Free energy of the spin-½ XXZ model on the simple cubic lattice at T = 8

The infinite simple cubic lattice has a site at each integer (x,y,z). Bonds join sites that differ by (1,0,0), (0,1,0) or (0,0,1). Each site has Pauli matrices X, Y, Z, and H is the sum of −XᵢXⱼ − YᵢYⱼ − 2 ZᵢZⱼ over bonds. Bound f = −T ln tr e^(−H/T) per site.

Bounds are rounded outwards (lower ones down, upper ones up). Gaps and their scale Δ come from the printed numbers, and Δ is rounded up.

Cover the lattice with copies of a tile of N sites. The product of their Gibbs states gives Nf ≤ −T ln tr e^(−H_tile/T) + ⟨cut bonds⟩ (Gibbs–Bogoliubov). For a lower bound, put bonds related by H's symmetries in one class, and divide each coupling in the tile by the share of its class that the tiles keep. H is then the mean of that tiling's symmetric images, and as f is concave in H, Nf is at least the scaled tile's free energy.

The tile 1 = (0,0,0), 2 = (0,0,1), repeated by (1,0,0), (0,1,0) and (0,0,2), has these levels, with Sᶻ = ΣZᵢ/2.
Sᶻ = 0: on ↑↓, ↓↑, [2, −2; −2, 2] gives 0, 4
Sᶻ = ±1: −2
The trace is 2e^(1/4) + 1 + e^(−1/2) ≈ 4.1746, and the cut bonds average zero, so f ≤ −5.7160. Scaling 1–2 by 6 makes the trace 2e^(3/2) + 1 + e^(−3) ≈ 10.0132, so f ≥ −9.2157.

The tile 1 = (0,0,−1), 2 = (0,0,0), 3 = (0,0,1), repeated by (1,0,0), (0,1,0) and (0,0,3), has these levels.
Sᶻ = ±1/2: on ↑↑↓, ↑↓↑, ↓↑↑, [0, −2, 0; −2, 4, −2; 0, −2, 0] gives 2 − 2√3, 0, 2 + 2√3
Sᶻ = ±3/2: −4
The trace is 2e^(1/2) + 2e^(0.183) + 2 + 2e^(−0.683) ≈ 8.7093, so f ≤ −5.7717. Scaling 1–2, 2–3 by 9/2 makes the trace 2e^(9/4) + 2e^(0.8236) + 2 + 2e^(−3.074) ≈ 25.625, so f ≥ −8.6496.

The tile 1 = (0,−1,−1), 2 = (0,0,−1), 3 = (0,−1,0), 4 = (0,0,0), repeated by (1,0,0), (0,2,0) and (0,0,2), has these levels.
Sᶻ = 0: on ↑↑↓↓, ↑↓↑↓, ↑↓↓↑, ↓↑↑↓, ↓↑↓↑, ↓↓↑↑, [0, 0, −2, −2, 0, 0; 0, 0, −2, −2, 0, 0; −2, −2, 8, 0, −2, −2; −2, −2, 0, 8, −2, −2; 0, 0, −2, −2, 0, 0; 0, 0, −2, −2, 0, 0] gives 4 − 4√3, 0 (×3), 8, 4 + 4√3
Sᶻ = ±1: on ↑↑↑↓, ↑↑↓↑, ↑↓↑↑, ↓↑↑↑, [0, −2, −2, 0; −2, 0, 0, −2; −2, 0, 0, −2; 0, −2, −2, 0] gives −4, 0 (×2), 4
Sᶻ = ±2: −8
The trace is 2e^(1) + 2e^(1/2) + e^(0.3660) + 7 + 2e^(−1/2) + e^(−1) + e^(−1.366) ≈ 19.012, so f ≤ −5.8901. Scaling 1–2, 1–3, 2–4, 3–4 by 3 makes the trace 2e^(3) + 2e^(3/2) + e^(1.098) + 7 + 2e^(−3/2) + e^(−3) + e^(−4.10) ≈ 59.645, so f ≥ −8.1769.

These are the bounds from the most compact tiles found, with times that leave out that search.
N | bonds kept | f ≥ | f ≤ | time
2 | 1 of 6 | −9.2157 | −5.7160 | 0.01 s
3 | 2 of 9 | −8.6496 | −5.7717 | 0.01 s
4 | 4 of 12 | −8.1769 | −5.8901 | 0.01 s
6 | 7 of 18 | −7.8978 | −5.9470 | 0.02 s
7 | 9 of 21 | −7.7624 | −5.9891 | 0.02 s
8 | 12 of 24 | −7.5912 | −6.0699 | 0.04 s
11 | 17 of 33 | −7.5164 | −6.0832 | 0.5 s
12 | 20 of 36 | −7.4267 | −6.1293 | 2 s

Now order the sites by z, then y, then x. Give each a shield, a few earlier sites, and let h be its bonds to earlier sites. By strong subadditivity, f is at least the mean over sites of ⟨h⟩ − T[S(site and shield) − S(shield)]. Each term alone is at least −T ln λmax(R), where R is e^(−h/T) traced over the site.
(0,0,0) has the earlier neighbours (−1,0,0), (0,−1,0), (0,0,−1), and R has eigenvalues 2.087 (×4), 2.252 (×2), 2.654 (×2). Its shield then grows by (1,−1,0), (0,1,−1), (1,0,−1).
So −8 ln(2.654) gives f ≥ −7.81. The Markov entropy decomposition instead minimizes that mean over density matrices that agree wherever their images under H's symmetries overlap, with shields grown to k sites. Its gap to the best tiling's f ≤ −6.1293 is given relative to Δ = 1.46, the most that the best lower bound lets f lie below −T ln 2.
k | unknown averages | f ≥ | gap/Δ | time
3 | 9 | −7.6737 | 106% | 0.09 s
4 | 53 | −7.0837 | 65% | 0.3 s
5 | 213 | −7.0521 | 63% | 2 s
6 | 744 | −6.9990 | 60% | 17 s

These are some uncertified averages in the density matrices that attain those bounds, with a dash where none of them holds the sites.
average | k = 3 | k = 4 | k = 6
⟨XX⟩ on (0,0,0), (1,0,0) | 0.030 | 0.060 | 0.049
⟨ZZ⟩ on (0,0,0), (1,0,0) | 0.614 | 0.528 | 0.523
⟨ZZ⟩ on (0,0,0), (1,−1,0) | 0.977 | 0.557 | 0.518
⟨ZZ⟩ on (−1,0,0), (1,−1,0) | – | 0.760 | 0.687
⟨ZZ⟩ on (0,0,−1), (1,−1,0) | – | 0.760 | 0.743

With translations as the only lattice symmetry, k = 5 gives −7.2334. For comparison, the high-temperature series −T ln 2 − 9T⁻¹ + 6T⁻² − (9/2)T⁻³ is no bound. It is set beside the bounds on f here.
T | k = 5 ≥ | tiles ≤ | series
32 | −22.471 | −22.333 | −22.456
16 | −11.718 | −11.390 | −11.631
8 | −7.053 | −6.129 | −6.585
4 | −6.037 | −3.936 | −4.718
2 | −6.001 | −3.463 | −4.949